A spin glass with unequal bonds on the trellis lattice, repeating every 18 sites

The infinite trellis lattice has sites (0,0), (0,1), repeated with periods (2,0) and (1,2), with metric R² = x² + 3y². Spins σ = ±1 have H = −Σ J σσ′, with bonds on the pairs at R² = 3 and those at 4. The couplings have periods (6,0) and (3,6). A cell's sites are a (0,0), b (2,0), c (4,0), d (0,1), e (2,1), f (4,1), g (1,2), h (3,2), i (5,2), j (1,3), k (3,3), l (5,3), m (2,4), n (4,4), o (6,4), p (2,5), q (4,5), r (6,5). Two letters name a bond, which may cross into the next cell. Unless listed, J = 1.

Sample 1: J = −1 on ap, cr, de, df, di, eh, fh, fi, gj, il, jk, jo, kl, mn, pq, pr, qr; J = −2 on be, hk, no; J = 2 on br, jm, mp, nq; J = −3 on lo; J = 3 on hi, jl, km.
Sample 2: J = −1 on ap, bc, br, dg, gh, hk, jl, km, lo, no, nq; J = 2 on be, de, eg, fh, fi, hi, jo, mn, pr; J = −3 on ac; J = 3 on ad, bq, di.
Sample 3: J = −1 on cf, df, gh, jk, kn, lo; J = −2 on be, br, hk; J = 2 on ac, bq, dg, gi, gj, il, qr; J = −3 on cp; J = 3 on di, fi, jo, km, mp, nq.
Sample 4: J = −1 on be, de, eh, gi, jl, ln, mo, no, nq, pr; J = −2 on ac, di; J = 2 on jo, lo, mn; J = −3 on cp; J = 3 on ap, bq, br, cf, fi, gj, hi, jm, kl.

Bound each sample's ground-state energy per cell, E₀, over all configurations of the infinite lattice.

Per cell, E = −S + 2W, where S is the sum of the strengths |J|, and W is that sum over the broken (positive) terms. A loop with a negative product of J is frustrated: it must break a bond. If such loops are weighted so that those through each term add to at most its strength, their total weight is at most W. Those tried here repeat no letter, and loops must close in the infinite lattice.

Sample 1 has S = 60. Its shortest candidates have 3 terms (acp, bcr, bqr, deg, dfi, dgi, egh, jkm, jmo, kln, kmn), and the best weights give W ≥ 8. Breaking ac, bc, bq, di, eg, jk, jo, kn in every cell would pay for these, but gives abrq no break. Allowing up to 4, 5, 6 terms (24, 42, 74 candidates) gives 9, 10, 11.
The certificate puts weight 1 on acp, deg, dfi, jmo, jkm, abrq, bcfe, bqnor, kmpqn, gihklj, hilnmk. So E₀ ≥ −60 + 2·11 = −38.
Setting σ = +1 only on c, e, f, k, m, o, p breaks ac, bc, di, eg, gj, il, jm, kn, or, qr, so W = 11 and E₀ = −38. The shortest loops proved 73% of W. A ground state can break terms with spare strength only at zero density, and here these are ad, be, cr, eh, fh, gh, hi, jl, lo, mp, no, pr.

Sample 2 has S = 62. Its shortest candidates have 3 terms (apq, bqr, deg, dgi, egh, jkm, kmn), and the best weights give W ≥ 5. Breaking ap, br, dg, eh, km in every cell would pay for these, but gives acfd no break. Allowing up to 4, 5, 6, 7, 8 terms (20, 40, 80, 146, 343 candidates) gives 7, 17/2, 17/2, 17/2, 9.
The certificate puts weight 1/2 on apq, bqr, dgi, deg, egh, jkm, kmn, acfd, acpq, efhg, gilj, hilk, acfid, egjkh, bcronq, bcpmonq, abrolnmp, acrqbefd. So E₀ ≥ −62 + 2·9 = −44.
Setting σ = +1 only on f, h, i, o, q, r, and reversing all spins with each step of (6,0) or (3,6), breaks bc, br, cf, dg, ef, eh, il, km, pq, so W = 9 and E₀ = −44. The shortest loops proved 56% of W. Strength is spare on ab, ac, ad, be, bq, de, di, fh, fi, hi, jl, jm, jo, kl, kn, ln, lo, mn, mo, pr.

Sample 3 has S = 69. Its shortest candidates have 3 terms (acp, bcr, bqr, cpr, dfi, egh, jkm, jlo, kln, kmn, lno), and the best weights give W ≥ 9. Breaking ap, bq, cr, df, eg, jk, kn, lo in every cell would pay for these, but gives abed no break. Allowing up to 4, 5, 6 terms (22, 46, 82 candidates) gives 12, 12, 13.
The certificate puts weight 3/2 on bqr; 1 on acp, dfi, jlo; 1/2 on cpr, jkm, kmn, abed, acpq, dehg, efhg, hilk, jkmo, acfid, bcprq, cpmor, fhkli, kmpqn, abronq, egjmkh, hilnmk. So E₀ ≥ −69 + 2·13 = −43.
Setting σ = −1 only on b, c, h breaks ab, ac, bq, cr, df, eh, fh, hi, jk, kn, lo, so W = 13 and E₀ = −43. The shortest loops proved 69% of W. Strength is spare on bc, be, cf, dg, di, ef, fi, gi, gj, il, jo, ln, mp, no, nq.

Sample 4 has S = 70. Its shortest candidates have 3 terms (deg, dfi, efh, egh, jlo, jmo, kln), and the best weights give W ≥ 6. Breaking de, df, eh, jl, kn, mo in every cell would pay for these, but gives bcfe no break. Allowing up to 4 terms (18 candidates) gives 8.
The certificate puts weight 1 on deg, dfi, efh, jmo, jlo, klnm, klon, mnqp. So E₀ ≥ −70 + 2·8 = −54.
Setting σ = +1 only on e, and reversing all spins with each step of (6,0), breaks df, ef, eg, jo, ln, no, nq, so W = 8 and E₀ = −54. The shortest loops proved 75% of W.

All this took 0.4 s, with the cell's loops already listed.